Is there a gap in a qutrit chain with the moves 01 ↔ 10, 02 ↔ 20 and 12 ↔ 21?

Each site of an infinite chain has the states |0⟩, |1⟩, |2⟩, and H = Σhᵢ, where hᵢ acts on 2 consecutive sites as P₁ + P₂ + P₃ + P₄, with orthogonal projectors on
P₁: 2|01⟩ − 3|10⟩
P₂: |02⟩ − 2|20⟩
P₃: |12⟩ − |21⟩
P₄: the span of |11⟩, |22⟩
Bound Δ, the infimum of the positive spectrum over all finite defects and domain walls between zero-energy states.

All bounds are rounded outwards (lower ones down, upper ones up). The percentage width comes from the printed bounds, as does the factor after “at least”, which is rounded down.

The moves conserve the counts N(1) and N(2). Up to period 3, the repeating pattern on which no term acts is 0.

Upper bounds. H maps a finite defect in such patterns only to other shapes and positions of it, and any positive level among these is at least Δ (z is the Bloch phase per step, tried at ±1). A search of hundreds of defects for low levels gave these examples:
- …000 2 000… only hops, in steps of 1. On it 5H = 5 − 2z − 2z⁻¹. At z = 1 this is 1/5.
- …000 1 000… only hops, in steps of 1. On it 13H = 13 − 6z − 6z⁻¹. At z = 1 this is 1/13.

On 3 sites, h₁+h₂ splits the strings on which it acts into connected classes:
001 010 100: [[4,−6,0], [−6,13,−6], [0,−6,9]]/13, eigenvalues 0, 7/13, 19/13
002 020 200: [[1,−2,0], [−2,5,−2], [0,−2,4]]/5, eigenvalues 0, 3/5, 7/5
011 101 110: [[17,−6,0], [−6,13,−6], [0,−6,22]]/13, eigenvalues 7/13, 19/13, 2
012 021 102 120 201 210: [[105,−65,−60,0,0,0], [−65,91,0,0,−52,0], [−60,0,116,−52,0,0], [0,0,−52,169,0,−65], [0,−52,0,0,144,−60], [0,0,0,−65,−60,155]]/130, characteristic polynomial x(x − 2)(26x² − 52x + 21)², eigenvalues 0, (26 − √130)/26 (×2), (26 + √130)/26 (×2), 2
022 202 220: [[6,−2,0], [−2,5,−2], [0,−2,9]]/5, eigenvalues 3/5, 7/5, 2
111 (and 1 more with this spectrum): 2
112 121 211 (and 1 more with this spectrum): [[3,−1,0], [−1,2,−1], [0,−1,3]]/2, eigenvalues 1/2, 3/2, 2

A short certificate, checked exactly, is M = 0.6{h₁,h₂} + 0.4{h₂,h₃} + {h₁,h₃} + ΣᵢΣ_P aᵢ(P) Pᵢ ≥ 0, where h = ΣP:
projector | a₁, a₂, a₃ | 1 − Σa
P₁ | 0.3, 0.45, 0.18 | 0.07
P₂ | 0.4, 0.4, 0.13 | 0.07
P₃ | 0, 0.6, 0.33 | 0.07
P₄ | 0.1, 0.6, 0.23 | 0.07
The anticommutators have total weight 1 at each distance up to 2, as in H², and farther terms commute and have products ≥ 0. So the translates of M add up to at most H² − 0.07H, and Δ ≥ 0.07.

Lower bounds. Let εₘ be the least nonzero level of m consecutive terms with open ends. Terms more than 1 apart commute, so their products are ≥ 0, and ‖h‖ ≤ 1. Squaring the block and adding its translates, as Knabe did, then gives Δ ≥ (mεₘ − 1)/(m − 1). Gosset and Mozgunov's weights j(m + 1 − j) on the terms give (28/27)(ε₆ − 3/28) at m = 6. More flexibly, a semidefinite program makes Σᵢⱼhᵢhⱼ/(m − |i − j|) − γΣhᵢ/m + Y⊗1 − 1⊗Y ≥ 0 on the block, where Y acts on the excited states of m − 1 terms, within each class of strings that they connect. Over all translates Y cancels and only distant products are missing, so H² ≥ γH and Δ ≥ γ.
m | largest matrix | εₘ ≥ | in the class of | Knabe | Gosset–Mozgunov | unknowns in Y | γ | seconds
2 | 6 | 1/2 | 112 | none | none | 5 | none | 0.02
3 | 12 | 0.3319 | 0112 | none | 0.0443 | 47 | 0.0769230 | 0.07
4 | 30 | 0.2472 | 00112 | none | 0.0561 | – | not run | 0.02
5 | 90 | 0.1985 | 000112 | none | 0.0608 | – | not run | 0.06
6 | 210 | 0.1679 | 0000112 | 0.00148 | 0.0630 | – | not run | 0.2

What mattered at m = 3. Each version of that inequality is limited by a worst block state (uncertified), whose products at distance 0, 1, … add up to about the best γ, in units of its energy. With Y = 0 it has 23, 50, 27% of its energy on successive terms, whereas Y forces equal shares.
version | % of its energy in the leading parts of h | products by distance | γ
Y = 0 | P₄: 52, P₃: 25, P₁: 23, P₂: <1 | 1.000, −1.002, 0.001 | none
no products beyond distance 1 | P₄: 67, P₃: 33 | 1.000, −1.000 | none
full | P₁: 100 | 1.0000, −0.9231, ≈0 | 0.0769230

So 0.0769230 ≤ Δ ≤ 1/13, a width of under 0.001% of the upper bound. The level ε₆ exceeds Δ by a factor of at least 2.1.